Exactly solvable pieces for the SU(3) Heisenberg model on a modulated checkerboard lattice, J = (1, 1, 3/4, 1/2)

SU(3) spins, each with three colours, sit on an infinite checkerboard lattice with a periodic pattern of couplings. Its 2D cell has two sites (A1, A2), and A1(0,1) is A1 shifted by (0,1) cells. Each cell's six bonds form four symmetry classes:
class 1, J₁ = 1: A1–A2 (making dimers)
class 2, J₂ = 1: A1–A1(0,1), A2–A2(1,0) (making chains)
class 3, J₃ = 3/4: A1–A2(−1,0), A1–A2(0,−1) (making chains)
class 4, J₄ = 1/2: A1–A2(−1,−1) (making dimers)
H = Σ J Pᵢⱼ counts each bond once, and Pᵢⱼ swaps two sites' colours. Bound the ground-state energy per site, e.

Decimal bounds are rounded outwards (lower ones down, upper ones up). Gaps and percentages come from the printed numbers.

Let pₖ be the mean of ⟨P⟩ over class k. The classes have 1/2, 1, 1 and 1/2 bonds per site, so e = (1/2)p₁ + p₂ + (3/4)p₃ + (1/4)p₄. An operator inequality on a small piece, averaged over its symmetry copies, constrains p₁, p₂, p₃ and p₄ in any state. Minimizing e under such constraints gives a lower bound. A piece's sites are numbered as listed. The sum C of all swaps within a set equals Σ (column − row) over the boxes of its Young diagram, which has at most three rows, and subsets' diagrams combine by the Littlewood–Richardson rule. Diagrams are given by row lengths, in the order of the C terms.

Single bonds allow −1 ≤ p₁, p₂, p₃, p₄ ≤ 1, so e ≥ −5/2, with the optimum p = (−1, −1, −1, −1).

Stars.
(a) On the four-arm star {A1, A2, A1(0,1), A1(0,−1), A2(−1,−1)}, P₁₂+P₁₃+P₁₄+P₁₅ = C(1…5) − C(2…5) has minimum −2, at [2,2,1] [2,2] (C = −2, 0) and [3,1,1] [3,1] (C = 0, 2), and next −1, at [4,1] [4] (C = 5, 6). Its bonds 1–2 (class 1), 1–3, 1–4 (class 2) and 1–5 (class 4) give p₁ + 2p₂ + p₄ ≥ −2, which the last optimum's −4 violates.
(b) On the five-arm star {A1, A2, A1(0,1), A1(0,−1), A2(−1,0), A2(0,−1)}, P₁₂+P₁₃+P₁₄+P₁₅+P₁₆ = C(1…6) − C(2…6) has minimum −2, at [3,2,1] [3,2] (C = 0, 2) and [4,1,1] [4,1] (C = 3, 5), and next −1, for example at [2³] [2,2,1] (C = −3, −2). Its bonds 1–2 (class 1), 1–3, 1–4 (class 2) and 1–5, 1–6 (class 3) give p₁ + 2p₂ + 2p₃ ≥ −2, which the last optimum's −5 violates.
(c) On the six-arm star {A1, A2, A1(0,1), A1(0,−1), A2(−1,0), A2(0,−1), A2(−1,−1)}, P₁₂+P₁₃+P₁₄+P₁₅+P₁₆+P₁₇ = C(1…7) − C(2…7) has minimum −2, at [3,3,1] [3,3] (C = 1, 3), [4,2,1] [4,2] (C = 3, 5) and [5,1,1] [5,1] (C = 7, 9), and next −1. Its bonds 1–2 (class 1), 1–3, 1–4 (class 2), 1–5, 1–6 (class 3) and 1–7 (class 4) give p₁ + 2p₂ + 2p₃ + p₄ ≥ −2, which the last optimum's −6 violates.
By (a), (b) and (c), e = (1/8)(p₁ + 2p₂ + p₄) + (1/4)(p₁ + 2p₂ + 2p₃) + (1/8)(p₁ + 2p₂ + 2p₃ + p₄) ≥ −1/4 − 1/2 − 1/4 = −1, now at p = (0, −1, 0, 0).

Simplices gain nothing, as p = (0, −1, 0, 0) still satisfies all 3 inequalities kept for these pieces, which aren't listed here.

Complete multipartite pieces gain nothing, as p = (0, −1, 0, 0) still satisfies all 3 inequalities kept for these pieces, which aren't listed here.

Pieces with weighted inner bonds.
(d) On the 5-site piece {A1, A1(0,−1), A2, A1(0,1), A2(−1,0)}, 3(P₁₂+P₁₃+P₁₄+P₁₅) + 2(P₃₄+P₃₅+P₄₅) = 3C(1…5) − 3C(2…5) + 2C(3…5) has minimum −6, at [2,2,1] [2,1,1] [1³] (C = −2, −2, −3), [2,2,1] [2,2] [2,1] (C = −2, 0, 0) and [3,1,1] [3,1] [2,1] (C = 0, 2, 0), and next 0. Its bonds 1–3 (class 1), 1–2, 1–4, 3–5 (class 2), 1–5, 3–4 (class 3) and 4–5 (class 4), counted with their weights, give 3p₁ + 8p₂ + 5p₃ + 2p₄ ≥ −6, which the last optimum's −8 violates.
(e) The 5-site piece {A1, A2, A1(0,−1), A2(0,−1), A2(−1,−1)} has the levels of (d). Its bonds 1–2, 3–4 (class 1), 1–3, 4–5 (class 2), 1–4, 3–5 (class 3) and 1–5 (class 4), counted with their weights, give 5p₁ + 5p₂ + 5p₃ + 3p₄ ≥ −6, which the last optimum's −5 satisfies.
By p₁ ≥ −1, (b), (d) and (e), e = (1/72)p₁ + (7/72)(p₁ + 2p₂ + 2p₃) + (1/12)(3p₁ + 8p₂ + 5p₃ + 2p₄) + (1/36)(5p₁ + 5p₂ + 5p₃ + 3p₄) ≥ −1/72 − 7/36 − 1/2 − 1/6 = −7/8, now at p = (−1, −1/2, 0, 1/2).

Trial states give upper bounds.
A group of n sites, antisymmetrized in n colours, has P = −1 inside. Between groups of n and m sites with s colours in common, ⟨P⟩ = s/(nm).
Colour {A1, A1(0,−1)} with 1,2, {A2, A2(−1,0)} with 2,3 and {A1(0,1), A2(0,1)} with 1,3, and repeat by (1,2) and (1,−1). Then p₁ = (−1 + 2 × 1/4)/3 = −1/6, p₂ = (2 × (−1) + 4 × 1/4)/6 = −1/6, p₃ = 1/4 and p₄ = 1/4, so e ≤ 0.
Colour {A1, A1(0,−1), A2(0,−1)} with 1,2,3 and {A2, A1(1,0), A2(1,0)} with 1,2,3, and repeat by (1,2) and (1,−1). Then p₁ = (2 × (−1) + 1/3)/3 = −5/9, p₂ = (2 × (−1) + 4 × 1/3)/6 = −1/9, p₃ = (2 × (−1) + 4 × 1/3)/6 = −1/9 and p₄ = 1/3, so e ≤ −7/18 < −0.3888.
Random colours have e = 5/6, and the second state gains 11/9 on that.

Each row keeps the pieces above it, except in the last column. Gaps run from the exact fractions above to the −7/18 of the second state, relative to that gain.
pieces added | inequalities kept for these pieces (the strongest for each left side) | e ≥ | gap | e ≥ from these and single bonds
single bonds | 8 | −2.5000 | 173% | −2.5000
stars | 28 | −1.0000 | 50% | −1.0000
simplices | 3 | −1.0000 | 50% | −1.2500
complete multipartite pieces | 3 | −1.0000 | 50% | −1.3750
pieces with weighted inner bonds | 99 | −0.8750 | 40% | −0.9167
The last column also rests on:
  p₁ + 2p₂ + 2p₃ + p₄ ≥ −2, from equal weights on the tetrahedron {A1, A2, A1(0,1), A2(−1,0)}
  2p₂ + 2p₃ ≥ −2, from equal weights on the square {A1, A2, A1(0,1), A2(−1,0)} (opposite corners first)
  p₁ + 2p₃ + p₄ ≥ −2, from equal weights on the square {A1, A1(1,0), A2, A2(0,−1)} (opposite corners first)
  p₁ + 2p₂ + p₄ ≥ −2, from equal weights on the square {A1, A2(−1,0), A2, A1(0,1)} (opposite corners first)
  4p₁ + 8p₂ + 8p₃ + 4p₄ ≥ −6, from weights 3 (1–2, 1–3, 1–4, 1–5, 1–6, 1–7) and 1 (2–3, 2–4, 3–4, 5–6, 5–7, 6–7) on the 7-site piece {A1, A2, A1(0,1), A2(−1,0), A1(0,−1), A2(0,−1), A2(−1,−1)}
  for simplices, e = (1/8)p₁ + (1/4)p₂ + (1/8)(−p₄) + (3/8)(p₁ + 2p₂ + 2p₃ + p₄) ≥ −1/8 − 1/4 − 1/8 − 3/4 = −5/4
  for complete multipartite pieces, e = (1/4)p₁ + (5/16)(2p₂ + 2p₃) + (1/16)(p₁ + 2p₃ + p₄) + (3/16)(p₁ + 2p₂ + p₄) ≥ −1/4 − 5/8 − 1/8 − 3/8 = −11/8
  for pieces with weighted inner bonds, e = (1/12)p₁ + (1/12)(−p₄) + (1/12)(3p₁ + 8p₂ + 5p₃ + 2p₄) + (1/24)(4p₁ + 8p₂ + 8p₃ + 4p₄) ≥ −1/12 − 1/12 − 1/2 − 1/4 = −11/12
Of the inequalities kept in all rows together, 123 aren't printed above, as no bound in the table needs them.

So −0.8750 ≤ e ≤ −0.3888. The second state leaves slack 4/9 in p₁ ≥ −1, 1 in (b), 32/9 in (d) and 28/9 in (e). Multiplied by 1/72, 7/72, 1/12 and 1/36, that is 1%, 20%, 61% and 18% of the gap of 35/72. With e ≤ −7/18, single bonds and the lettered inequalities force p₂ ≤ 0.905.

Varying J₄ alone also uses:
  p₁ + 2p₂ ≥ −2, from equal weights on the three-arm star {A1, A2, A1(0,1), A1(0,−1)}
  2p₂ − p₃ + 2p₄ ≥ −3, from weights 2 (1–2, 1–3) and −1 (2–3) on the triangle {A1, A1(0,−1), A2(−1,−1)}
  3p₁ + 5p₂ + 5p₃ + 5p₄ ≥ −6, from weights 3 (1–2, 1–3, 1–4, 1–5) and 2 (3–4, 3–5, 4–5) on the 5-site piece {A1, A2(−1,−1), A2, A1(0,1), A2(−1,0)}
  4p₁ + 8p₂ + 8p₃ + 4p₄ ≥ −6, as above
The bound is then a broken line:
J₄ | optimal p | e ≥
0 to 3/4 | (−1, −1/2, 0, 1/2) | −1 + (1/4)J₄
3/4 to 1 | (−3/4, −5/8, 1/4, 0) | −13/16
1 to 2 | (−1/8, −1/2, 1/4, −7/8) | −3/8 − (7/16)J₄